Error bounds on the dipole moment μ_z of 1,3-dithiolium

1,3-Dithiolium, C₃H₃S₂⁺, is the planar ring S–CH–S–CH–CH, numbered 1 to 5 in that order. The ring atoms lie on a circle in the yz plane, with z pointing from its centre to C2 and numbers increasing from +z towards +y, and outside bonds are radial. Its bonds, and their symmetric copies, are S1–C2 = 1.69, S3–C4 = 1.71, C4–C5 = 1.38 and C–H = 1.09 Å. Ĥ is the Coulomb Hamiltonian of 6 π electrons (46 more are frozen) in 5 orbitals: π₁² π₂² π₃² of Hartree–Fock (RHF) in cc-pVDZ, and the 2 virtual π combinations closest to the STO-3G space. Its rounded integrals define a finite-basis problem, not the continuum one. Energies are in mEh, with totals counted from E(RHF) = −910.114 Eh. The Fock levels are π₁ −767 (26% each on S1 and S3), π₂ −604 (45% each on S1 and S3), π₃ −581 (32% each on C4 and C5), π₄ −88 (52% on C2) and π₅ 37 (45% each on C4 and C5). Percentages are uncertified weights of orbitals on atoms and, below, of vectors in excitations i → a of the RHF determinant (only the largest are listed).

ψ is the lowest of 28 ¹A₁ states (in C₂v), and A is the dipole moment μ_z, Σqz over all charges q, about the centre of nuclear charge (in D). Operators are projected on these states. Enclose ⟨A⟩ in ψ from the means E, a and standard deviations σ, Δ of Ĥ, A in trial states φ: the normalized Møller–Plesset wavefunctions through a given order. A sharp floor under the second level may be used. Bounds are rounded outwards. Widths are taken from the printed bounds; other table entries, intermediate steps and diagnostics use unrounded values.

As an exception, ratios quoted in the text come from the printed numbers. Bounds on sin θ and the margin after ± are rounded up, and the worst-case cos θ down.

The one-electron matrix of A has the rounded eigenvalues −6.22, −1.56, −1.36, 6.01, 6.14, and the frozen electrons add −2.35. Filling the unrounded ones from either end with 3 pairs gives A₋ = −20.7 ≤ A ≤ A₊ = 19.3. Shell by shell, RHF gives −2.350 (frozen electrons) − 2×0.234 (π₁) − 2×0.642 (π₂) + 2×1.893 (π₃) ≈ −0.32. The determinant's Δ² = 2×3.30² (π₃ → π₄) + 2×2.21² (π₂ → π₅) + 2×0.454² (π₁ → π₄) ≈ 5.7², and its σ² = 180² is 25% π₃² → π₅², 14% π₃² → π₄² and 14% π₁ π₃ → π₅². The second ¹A₁ level (60% π₃ → π₄), rounded down, is β = 228. A verified Cholesky factorization of Ĥ − β plus a rank-one term proves that only ψ lies below it (this step needs the whole matrix, and is not timed below).

Write ψ = φ cos θ + χ sin θ, with χ ⊥ φ. Any admixture of levels above β adds to the spread of φ's energy, so (Temple, Eckart) tan θ ≤ σ/(β − E), which for order 1 is 73.76/(228 + 36.5): at worst, sin θ = 0.269 and cos θ = 0.9631. If B ⪰ 0 has mean b in φ, Cauchy–Schwarz gives ⟨B⟩ ≥ ⟨ψ|B|φ⟩²/b ≥ (b cos θ − Δ sin θ)²/b for a positive bracket (Weinhold). Here a = −0.34 and Δ = 5.119. For B = A + 20.7 the bracket is 20.36×0.9631 − 5.119×0.269 = 18.23, so ⟨A⟩ ≥ −20.7 + 18.23²/20.36 ≈ −4.4. For B = 19.3 − A the bracket is 19.64×0.9631 − 5.119×0.269 = 17.54, so ⟨A⟩ ≤ 19.3 − 17.54²/19.64 ≈ 3.7. Without Δ, the bound a ± (A₊ − A₋) sin θ = −0.34 ± 10.8 is 2.7 times as wide.

The same steps for each trial state, with the milliseconds taken to find it, give:
φ | dimension | ms | E | σ | a | Δ | sin θ ≤ | lower | upper
RHF | 1 | <0.1 | 0.0 | 180 | −0.32 | 5.66 | 0.621 | −13.1 | 12.2
order 1 | 16 | <0.1 | −36.5 | 73.8 | −0.34 | 5.12 | 0.269 | −4.4 | 3.7
order 2 | 28 | <0.1 | −42.6 | 32.6 | −0.40 | 4.93 | 0.120 | −1.9 | 1.1
order 3 | 28 | <0.1 | −43.8 | 14.8 | −0.43 | 4.85 | 0.0546 | −1.1 | 0.2
order 4 | 28 | <0.1 | −44.0 | 6.93 | −0.44 | 4.81 | 0.0255 | −0.70 | −0.18
order 6 | 28 | 0.1 | −44.0 | 1.50 | −0.45 | 4.79 | 0.00553 | −0.51 | −0.39
order 8 | 28 | 0.1 | −44.0 | 0.308 | −0.448 | 4.79 | 0.00114 | −0.459 | −0.437

The RHF value, −0.3167, is first excluded by order 6, and order 8 proves that correlation in this space lowers ⟨A⟩ by 0.120 to 0.143 D. ⟨A⟩ is negative, as order 4 is the first to prove. The width at order 8 is 17% of 0.132, the distance from RHF's −0.317 to the uncertified true −0.449.

Diagonalization (uncertified) gives E₀ = −44.03 and ⟨A⟩ = −0.4488, and locates the slack. For some of the trial states, the table compares the bound on sin θ that an exact E₀ would allow with the true value, and then shows what the error χ is made of and how much it changes ⟨A⟩:
φ | E − E₀ | Eckart's √((E − E₀)/(β − E₀)) | true sin θ | χ | unsigned cosine of χ and (A − a)φ | linear term, sin 2θ ⟨χ, Aφ⟩ | ⟨A⟩ − a
order 1 | 7.5 | 0.17 | 0.10 | 87% doubles | 0.11 | −0.12 | −0.11
order 2 | 1.4 | 0.073 | 0.045 | 76% doubles | 0.11 | −0.049 | −0.048
order 3 | 0.28 | 0.032 | 0.020 | 66% doubles | 0.098 | −0.019 | −0.019
order 4 | 0.056 | 0.015 | 0.0088 | 57% doubles | 0.092 | −0.0078 | −0.0078
order 6 | 0.0025 | 0.0031 | 0.0019 | 49% doubles | 0.11 | −0.0019 | −0.0019

At order 2, the bound on sin θ is 2.7 times the truth: it allows for an error only 272 above E₀, while the root-mean-square excitation is 720. For order 2, (A − a)φ is 95% singles and χ mainly doubles, and taking the two as parallel overstates the linear term 9.1-fold.

With order 8's sin θ ≤ 0.00114, other observables are bounded too:
observable | range | RHF | a | Δ | lower | upper
quadrupole moment Θ_xx, ½Σq(3x² − r²) over all charges q, about the centre of nuclear charge (in ea₀²) | [−10.54, −3.48] | −10.3833 | −10.2360 | 0.687 | −10.2376 | −10.2344
electric field gradient at S1, Σq(3x² − r²)/r⁵ over all other charges q, about that nucleus, averaged over its C₂v images (in a.u.) | [−4.06, 5.22] | −0.5994 | −0.5547 | 1.88 | −0.5591 | −0.5504